Quenched free energy of a disordered copolymer at an interface

A directed polymer runs through four layers, and at each step stays, with weight x, or moves to an adjacent one. The new monomer gains the weight u in the first two layers or v in the last two. Steps are independently of type A with (x, u) = (2, 6) or B with (x, u) = (4, 1), with probabilities 4/5 and 1/5, and v = 1 throughout. Bound γ = lim ⟨ln Z⟩/N = −βf per step.

Bounds are rounded outwards (lower ones down, upper ones up), as are the least and greatest ratios below. Gaps come from the printed numbers.

The state is the layer. From the old state (row) to the new (column), the transfer matrices are A = [12 6 0 0; 6 12 1 0; 0 6 2 1; 0 0 1 2] and B = [4 1 0 0; 1 4 1 0; 0 1 4 1; 0 0 1 4].

By Jensen, averaging Z itself bounds γ from above: (4/5)A + (1/5)B = [52 25 0 0; 25 52 5 0; 0 25 12 5; 0 0 5 12]/5 has top eigenvalue 15.5942, so γ ≤ 2.7469. Multiplying each type's matrix by some c > 0 only adds ⟨ln c⟩ to γ, but can improve this annealed bound (Morita). Annealing shifts the types' frequencies to 0.933 and 0.067, and c = (2, 7) counters that. It gives [124 55 0 0; 55 124 15 0; 0 55 44 15; 0 0 15 44]/5, with eigenvalue 36.4211, and subtracting (4/5) ln 2 + (1/5) ln 7 leaves γ ≤ 2.6515. Such weights on runs of 2, 3 and 4 steps give 2.6514376, 2.6514371 and 2.6514370. From below, ln Z is convex in the entries' logarithms, so each entry may be replaced by its geometric mean: [9.63290 4.19296 0 0; 4.19296 9.63290 1 0; 0 4.19296 2.29740 1; 0 0 1 2.29740] has eigenvalue 14.0100, and γ ≥ 2.6397.

End the product of matrices with the column e = (3, 4, 1, 1), which doesn't change γ. A step M after the k steps W multiplies Z by a weighted mean of the ratios of WMe's components to We's, whatever came earlier. So the mean logarithms of the least and greatest ratio bound γ.
k = 0: Ae = (60, 67, 27, 3): 3 to 27; Be = (16, 20, 9, 5): 5 to 9. So (4/5) ln 3 + (1/5) ln 5 ≤ γ ≤ (4/5) ln 27 + (1/5) ln 9, or 1.200 ≤ γ ≤ 3.077.
k = 1: AAe = (1122, 1191, 459, 33): 11 to 187/10; ABe = (312, 345, 143, 19): 345/67 to 19/3; BAe = (307, 355, 178, 39): 39/5 to 178/9; BBe = (84, 105, 61, 29): 21/4 to 61/9. So (16/25) ln 11 + (4/25) ln(345/67) + (4/25) ln(39/5) + (1/25) ln(21/4) ≤ γ ≤ (16/25) ln(187/10) + (4/25) ln(19/3) + (4/25) ln(178/9) + (1/25) ln(61/9), or 2.191 ≤ γ ≤ 2.724.
k = 2: AAAe = (20610, 21483, 8097, 525): 175/11 to 18.369; AABe = (5814, 6155, 2375, 181): 5.167 to 181/33; ABAe = (5814, 6280, 2525, 256): 256/19 to 969/52; ABBe = (1638, 1825, 781, 119): 21/4 to 119/19; BAAe = (5679, 6345, 3060, 591): 197/13 to 18.499; BABe = (1593, 1835, 936, 219): 367/71 to 73/13; BBAe = (1583, 1905, 1106, 334): 334/29 to 1583/84; BBBe = (441, 565, 378, 177): 21/4 to 378/61. The unrounded ratios give 2.504 ≤ γ ≤ 2.679.
k = 3: AAAAe = (376218, 389553, 145617, 9147): 17.422 to 18.255; AAABe = (106698, 111119, 41861, 2737): 5.169 to 391/75; AABAe = (107448, 112769, 42986, 3037): 16.779 to 18.481; AABBe = (30606, 32509, 12631, 1019): 5.264 to 5.630; ABAAe = (106218, 113274, 44781, 4242): 16.570 to 18.270; ABABe = (30126, 32514, 13101, 1374): 5.177 to 687/128; ABBAe = (30426, 33464, 13976, 1774): 14.907 to 18.576; ABBBe = (8682, 9804, 4323, 732): 5.300 to 732/119; BAAAe = (103923, 114639, 54396, 10197): 17.253 to 18.300; BAABe = (29411, 32809, 15836, 3099): 5.170 to 5.244; BABAe = (29536, 33459, 16636, 3549): 1183/73 to 18.542; BABBe = (8377, 9719, 5068, 1257): 5.258 to 419/73; BBAAe = (29061, 34119, 19176, 5424): 16.239 to 18.359; BBABe = (8207, 9869, 5798, 1812): 5.180 to 906/167; BBBAe = (8237, 10309, 6663, 2442): 814/59 to 18.679; BBBBe = (2329, 3079, 2254, 1086): 5.281 to 362/59. The unrounded ratios give 2.596 ≤ γ ≤ 2.662.

Gaps are relative to the plain annealed bound's excess over the last row's midpoint, 0.0955.
k | sequences | γ ≥ | γ ≤ | gap | time
3 | 16 | 2.596 | 2.662 | 69% | <0.01 s
4 | 32 | 2.629 | 2.656 | 28% | <0.01 s
5 | 64 | 2.642 | 2.653 | 12% | <0.01 s
6 | 128 | 2.6474 | 2.6521 | 4.9% | <0.01 s
7 | 256 | 2.6496 | 2.6518 | 2.3% | <0.01 s
8 | 512 | 2.65067 | 2.65156 | 0.93% | <0.01 s
10 | 2,048 | 2.65129 | 2.65146 | 0.18% | 0.01 s
12 | 8,192 | 2.651408 | 2.651442 | 0.036% | 0.05 s
14 | 32,768 | 2.6514313 | 2.6514378 | 0.0068% | 0.2 s
16 | 131,072 | 2.6514358 | 2.6514371 | 0.0014% | 0.8 s
18 | 524,288 | 2.65143668 | 2.65143692 | 0.00025% | 3 s

The periodic chain AABAA grows at 2.6508 per step, below γ. Long pure stretches, with eigenvalues 18.1889 and (9 + √5)/2, give 2.6658, above γ.